Ground-state bootstrap of a Fermi–Pasta–Ulam–Tsingou chain with fixed ends

On the whole of ℝ³, with ħ = 1, H = ½(p_x² + p_y² + p_z²) + V and
  V = 0.5[x⁴ + (y − x)⁴ + (z − y)⁴ + z⁴] − y².
Bound the ground energy E₀ on both sides.

Bounds, including derived ones, are rounded outwards (lower ones down, upper ones up). Widths and growth factors come from the printed numbers, and keep two significant digits.

Expanded, V = x⁴ − 2x³y + 3x²y² − 2xy³ + y⁴ − 2y³z + 3y²z² − 2yz³ + z⁴ − y². The ground state is invariant under (x, y, z) → (−x, −y, −z) and (x, z) → (z, x). The partial derivatives of V are
  V_x = 4x³ − 6x²y + 6xy² − 2y³
  V_y = −2x³ + 6x²y − 6xy² + 4y³ − 6y²z + 6yz² − 2z³ − 2y
  V_z = −2y³ + 6y²z − 6yz² + 4z³
Stationarity, ⟨[H, O]⟩ = 0, gives
  O = xp_x: ⟨p_x²⟩ = 4⟨x⁴⟩ − 6⟨x³y⟩ + 6⟨x²y²⟩ − 2⟨xy³⟩
  O = yp_y: ⟨p_y²⟩ = −2⟨x³y⟩ + 6⟨x²y²⟩ − 6⟨xy³⟩ + 4⟨y⁴⟩ − 6⟨y³z⟩ + 6⟨y²z²⟩ − 2⟨yz³⟩ − 2⟨y²⟩
  O = xp_y − yp_x: −2⟨x⁴⟩ + 2⟨x³y⟩ − 2⟨xy³⟩ − 6⟨xy²z⟩ + 6⟨xyz²⟩ − 2⟨xz³⟩ + 2⟨y⁴⟩ − 2⟨xy⟩ = 0
  O = yp_z − zp_y: 2⟨x³z⟩ − 6⟨x²yz⟩ + 6⟨xy²z⟩ − 2⟨y⁴⟩ + 2⟨y³z⟩ − 2⟨yz³⟩ + 2⟨z⁴⟩ + 2⟨yz⟩ = 0
So E₀ = ⟨ε⟩, with ε = 3x⁴ − 6x³y + 9x²y² − 6xy³ + 3y⁴ − 6y³z + 9y²z² − 6yz³ + 3z⁴ − 2y².

Every state has ⟨O†O⟩ ≥ 0, and the ground state also has ⟨O†[H, O]⟩ ≥ 0, as O cannot lower its energy. For O = ∂_x + W, with a polynomial W, these are ⟨P⟩ ≥ 0 and ⟨N⟩ ≥ 0, where
  P = xV_x + W² − W_x, N = ½V_xx − 2WV_x + 0.5|∇W|², and likewise in the other variables.

From below:
  O = ∂_x + 1.8x − 0.8y − 0.2z: P₁ = 4x⁴ − 6x³y + 6x²y² − 2xy³ + 3.24x² − 2.88xy − 0.72xz + 0.64y² + 0.32yz + 0.04z² − 1.8
  O = ∂_y − 0.8x + y − 0.8z: P₂ = −2x³y + 6x²y² − 6xy³ + 4y⁴ − 6y³z + 6y²z² − 2yz³ + 0.64x² − 1.6xy + 1.28xz − y² − 1.6yz + 0.64z² − 1
  O = ∂_z − 0.2x − 0.8y + 1.8z: P₃ = −2y³z + 6y²z² − 6yz³ + 4z⁴ + 0.04x² + 0.32xy − 0.72xz + 0.64y² − 2.88yz + 3.24z² − 1.8
  ε − 0.5P₁ − 0.5P₂ − 0.5P₃ = x⁴ − 2x³y + 3x²y² − 2xy³ + y⁴ − 2y³z + 3y²z² − 2yz³ + z⁴ − 1.96x² + 2.08xy + 0.08xz − 2.14y² + 2.08yz − 1.96z² + 2.3
This equals 0.16 + vᵀGv, where the positive pivots of G's Gaussian elimination show that it is a sum of squares:
  v = (z², yz, y², xz, xy, x², 1), G = [1, −1, 0.5, 0, 0, −0.04, −0.98; −1, 2, −1, 0, 0.03, 0, 1.04; 0.5, −1, 1, −0.03, −1, 0.5, −1.07; 0, 0, −0.03, 0.08, 0, 0, 0.04; 0, 0.03, −1, 0, 2, −1, 1.04; −0.04, 0, 0.5, 0, −1, 1, −0.98; −0.98, 1.04, −1.07, 0.04, 1.04, −0.98, 2.14], pivots ≈ 1.0, 1.0, 0.50, 0.078, 0.014, 0.48, 0.045
Hence E₀ ≥ 0.16.

From above:
  O = ∂_x + 3.06x − 0.322y − 0.298z: N₄ = −24.48x⁴ + 39.296x³y + 2.384x³z − 40.584x²y² − 3.576x²yz + 16.104xy³ + 3.576xy²z − 1.288y⁴ − 1.192y³z + 6x² − 6xy + 3y² + 4.778044
  O = ∂_y − 0.322x + 2.84y − 0.322z: N₅ = −1.288x⁴ + 15.224x³y − 1.288x³z − 37.944x²y² + 3.864x²yz + 36.656xy³ − 7.728xy²z + 3.864xyz² − 1.288xz³ − 22.72y⁴ + 36.656y³z − 37.944y²z² + 15.224yz³ − 1.288z⁴ + 3x² − 7.288xy + 17.36y² − 7.288yz + 3z² + 3.136484
  O = ∂_z − 0.298x − 0.322y + 3.06z: N₆ = −1.192xy³ + 3.576xy²z − 3.576xyz² + 2.384xz³ − 1.288y⁴ + 16.104y³z − 40.584y²z² + 39.296yz³ − 24.48z⁴ + 3y² − 6yz + 6z² + 4.778044
  −ε − 0.17N₄ − 0.17N₅ − 0.17N₆ = 1.38056x⁴ − 3.2684x³y − 0.18632x³z + 4.34976x²y² − 0.04896x²yz − 2.76656xy³ + 0.09792xy²z − 0.04896xyz² − 0.18632xz³ + 1.30032y⁴ − 2.76656y³z + 4.34976y²z² − 3.2684yz³ + 1.38056z⁴ − 1.53x² + 2.25896xy − 1.9712y² + 2.25896yz − 1.53z² − 2.15773724
This equals −3.6 + vᵀGv:
  v = (z², yz, y², xz, xy, x², 1), G = [1.38056, −1.6342, 0.59, −0.09316, 0.21, −0.28, −0.765; −1.6342, 3.16976, −1.38328, −0.23448, −0.1, 0.21, 1.12948; 0.59, −1.38328, 1.30032, 0.14896, −1.38328, 0.59, −0.9856; −0.09316, −0.23448, 0.14896, 0.56, −0.23448, −0.09316, 0; 0.21, −0.1, −1.38328, −0.23448, 3.16976, −1.6342, 1.12948; −0.28, 0.21, 0.59, −0.09316, −1.6342, 1.38056, −0.765; −0.765, 1.12948, −0.9856, 0, 1.12948, −0.765, 1.44226276], pivots ≈ 1.4, 1.2, 0.67, 0.46, 0.15, 0.068, 0.062
Hence E₀ ≤ 3.6.

Give weight 1 to x, y and z and weight 2 to each momentum. Both conditions, for all O up to a total weight, and stationarity, for products of two such O, form a semidefinite program in the moments. Its least and greatest ⟨H⟩ bound E₀, and its duals are checked exactly. The width between the bounds is relative to the zero-point energy, E₀ − min V ≈ 3.68.

constraints | free moments | lower | upper | width | seconds
⟨V⟩ with position moments only | 13 | −2.0001 | none | — | 0.03
weight 2, without ⟨O†[H, O]⟩ ≥ 0 | 12 | 0.26 | none | — | 0.03
weight 2 (13 operators) | 12 | 0.26 | 2.77 | 0.68 | 0.08
weight 3 (32 operators) | 32 | 1.662 | 1.87 | 0.057 | 0.2
weight 4 (71 operators) | 65 | 1.68108 | 1.695 | 0.0038 | 1
weight 5 (140 operators) | 129 | 1.6814556 | 1.681538 | 2.2×10⁻⁵ | 9
weight 6 (259 operators) | 225 | 1.68145896 | 1.68145961 | 1.8×10⁻⁷ | 91

Trial states give E₀ ≤ 2.16 (Hartree product) and E₀ ≤ 1.68145937 (24 oscillator states a variable). The bootstrap's upper bound passes the first at weight 3.

With constraints left out at weight 4, each bound's distance from the opposite end of the best interval, [1.68145896, 1.68145937], grows by the factor in brackets:

restriction | lower | upper
no product of two momenta | 1.6793 (×5.7) | 1.705 (×1.7)
no O above weight 2 mixes variables | 1.37 (×820) | 2.13 (×33)
no O above weight 2 mixes three variables | 1.68086 (×1.6) | 1.698 (×1.2)
⟨O†O⟩ only without momenta | 1.19 (×1300) | 1.90 (×16)
no O of weight 4 acts on x or z | 1.666 (×41) | 1.85 (×12)

The same constraints bound other means. The further columns are uncertified.

mean of | certified at weight 4 | a loose optimum at weight 2, without ⟨O†[H, O]⟩ ≥ 0 | Hartree product state
x² | [0.419, 0.437] | 0.97 | 0.33
y² | [0.845, 0.907] | 2.94 | 0.49
xy | [0.378, 0.414] | 1.43 | 0.15
xz | [0.191, 0.211] | 0.73 | 0.099
x⁴ | [0.452, 0.479] | 0.95 | 0.29
p_x² | [1.047, 1.066] | 0.92 | 1.11

The covariance of x and y is in [0.378, 0.414], so they are correlated. O = 0.61x + y + 0.61z − 0.09x²y − 0.01x²z − 0.01xz² − 0.09yz² has zero mean, ⟨O[H, O]⟩ ≤ 0.7292 and ⟨O²⟩ ≥ 1.8923, so E₁ − E₀ ≤ 0.386 (diagonalization gives 0.366). The harmonic approximation min V + ½Σω, with min V ≈ −2 and ω ≈ 1.57, 3.46, 4.42, gives 2.725, which is provably too high.